Replacing an exponential by a rational function for an exponential well in three dimensions

(a) A particle in three dimensions has H = −∇² + V with V = 2r − 40e^(−r) (ħ²/2m = 1). E₀ is its lowest energy. Enclose E₀ using only rational arithmetic for the lower bound.
(b) E₀ is its lowest energy with angular momentum ℓ = 1. The rest is as in (a).
(c) E₀ is its lowest energy with angular momentum ℓ = 2. The rest is as in (a).

Bounds are rounded outwards (lower ones down, upper ones up). Gaps and percentages come from the rounded numbers as printed.

(a) The ground state has no node, so work among radial states. Here ∇²ψ = ψ″ + 2ψ′/r, with weight r².

For real W(r), integrating ‖ψ′ + Wψ‖² by parts gives H = A†A + U, with A = d/dr + W and U = V + div W − W², where div W = W′ + 2W/r (it is enough to treat ψ that vanish near r = 0). As A†A ≥ 0, E₀ ≥ inf U, and a number lies under U if the difference can be written with no negative term. Cutting the series of e^r makes the well deeper, so V may be replaced by a rational function under it.

With V ≥ 2r − 40/(1 + r) and W = (22r + 1)/(4(r + 1)),
  div W − W² = −(484r³ − 132r² − 267r − 8)/(16r(r + 1)²)
  r(r + 1)²(U + 39/2) = 2r⁴ − 27r³/4 + 37r²/4 − 61r/16 + 1/2 = (r − 1/4)²[2(r − 23/16)² + 145/128] + (63/64)(r − 5/12)² ≥ 0
so E₀ ≥ −39/2 = −19.5.

With V ≥ 2r − 40/(1 + r + r²/2) and W = 76r/(5(r² + 2r + 2)),
  div W − W² = −76(71r² − 20r − 30)/(25(r² + 2r + 2)²)
  (r² + 2r + 2)²(U + 521/30) = 2r⁵ + 761r⁴/30 + 1282r³/15 − 10568r²/75 + 716r/15 + 2/3 = r(r − 13/20)²(2r² + 839r/30 + 72587/600) + (18197/4000)(r − 3/8)² + 1277r/40000 + 20681/768000 ≥ 0
so E₀ ≥ −521/30 > −17.37.

Upper bound. With the true V, ψ = e^(−ar) has ⟨H⟩ = a² + 3/a − 40(2a/(2a + 1))³, least near a = 2.52. For a = 5/2, E₀ ≤ 25/4 + 6/5 − 40(5/6)³ = −8477/540 < −15.69.

So −17.37 ≤ E₀ ≤ −15.69, a gap of 26% of the kinetic energy (6.36). Numerically (uncertified) E₀ ≈ −16.419. On the same scale the lower bounds −19.50 and −17.37 miss it by 48% and 15%, and the upper by 11%.

(b) Writing ψ = rYf(r), with Y a spherical harmonic, makes f a radial function in 5 dimensions, with ∇²f = f″ + 4f′/r and weight r⁴.

For real W(r), integrating ‖f′ + Wf‖² by parts gives H = A†A + U, with A = d/dr + W and U = V + div W − W², where div W = W′ + 4W/r (it is enough to treat f that vanish near r = 0).

With V ≥ 2r − 40/(1 + r) and W = (4r + 1)/(r + 1),
  div W − W² = −2(8r³ − 4r² − 11r − 2)/(r(r + 1)²)
  r(r + 1)²(U + 109/8) = 2r⁴ + 13r³/8 − 11r²/4 − 35r/8 + 4 = (r − 1)²(2r² + 45r/8 + 2) + (9/2)(r − 2/3)² ≥ 0
so E₀ ≥ −109/8 > −13.63.

With V ≥ 2r − 40/(1 + r + r²/2) and W = (16r + 1)/(3(r + 1)),
  div W − W² = −4(64r³ − 40r² − 62r − 3)/(9r(r + 1)²)
  r(r + 1)²(r² + 2r + 2)(U + 29/3) = 2r⁶ − 97r⁵/9 + 122r⁴/9 + 53r³/9 − 6r² − 26r/9 + 8/3 = (r − 8/3)²[(r − 2/3)²(2r² + 9r/4 + 27/32) + 11r³/36 + 7r²/864] + 19r³/216 + 3719r²/1944 ≥ 0
so E₀ ≥ −29/3 > −9.67.

Upper bound. With the true V, f = e^(−ar) has ⟨H⟩ = a² + 5/a − 40(2a/(2a + 1))⁵, least near a = 2.75. For a = 8/3, E₀ ≤ 64/9 + 15/8 − 40(16/19)⁵ < −7.95.

So −9.67 ≤ E₀ ≤ −7.95, a gap of 22% of the kinetic energy (7.67). Numerically (uncertified) E₀ ≈ −8.368. On the same scale the lower bounds −13.63 and −9.67 miss it by 69% and 17%, and the upper by 5.4%.

(c) Writing ψ = r²Yf(r), with Y a spherical harmonic, makes f a radial function in 7 dimensions, with ∇²f = f″ + 6f′/r and weight r⁶.

For real W(r), integrating ‖f′ + Wf‖² by parts gives H = A†A + U, with A = d/dr + W and U = V + div W − W², where div W = W′ + 6W/r (it is enough to treat f that vanish near r = 0).

With V ≥ 2r − 40/(1 + r) and W = (4r + 1)/(r + 1),
  div W − W² = −2(8r³ − 8r² − 16r − 3)/(r(r + 1)²)
  r(r + 1)²(U + 46/5) = 2r⁴ − 14r³/5 − 18r²/5 + 6r/5 + 6 = r(r − 3/2)²(2r + 16/5) + (3/2)(r − 2)² ≥ 0
so E₀ ≥ −46/5 = −9.2.

With V ≥ 2r − 40/(1 + r + r²/2) and W = (9r + 1)/(2(r + 1)),
  div W − W² = −3(27r³ − 30r² − 45r − 4)/(4r(r + 1)²)
  r(r + 1)²(r² + 2r + 2)(U + 35/8) = 2r⁶ − 63r⁵/8 + 27r⁴/2 + 7r³/8 − 57r²/4 + 9r/4 + 6 = (r − 1)²[2r²(r − 31/32)² + 959r²/512 + 49r/4 + 6] + r²/2 + 2r ≥ 0
so E₀ ≥ −35/8 > −4.38.

Upper bound. With the true V, f = e^(−ar) has ⟨H⟩ = a² + 7/a − 40(2a/(2a + 1))⁷, least near a = 2.82. For a = 3, E₀ ≤ 9 + 7/3 − 40(6/7)⁷ < −2.26.

So −4.38 ≤ E₀ ≤ −2.26, a gap of 26% of the kinetic energy (8.09). Numerically (uncertified) E₀ ≈ −2.543. On the same scale the lower bounds −9.20 and −4.38 miss it by 82% and 23%, and the upper by 3.5%.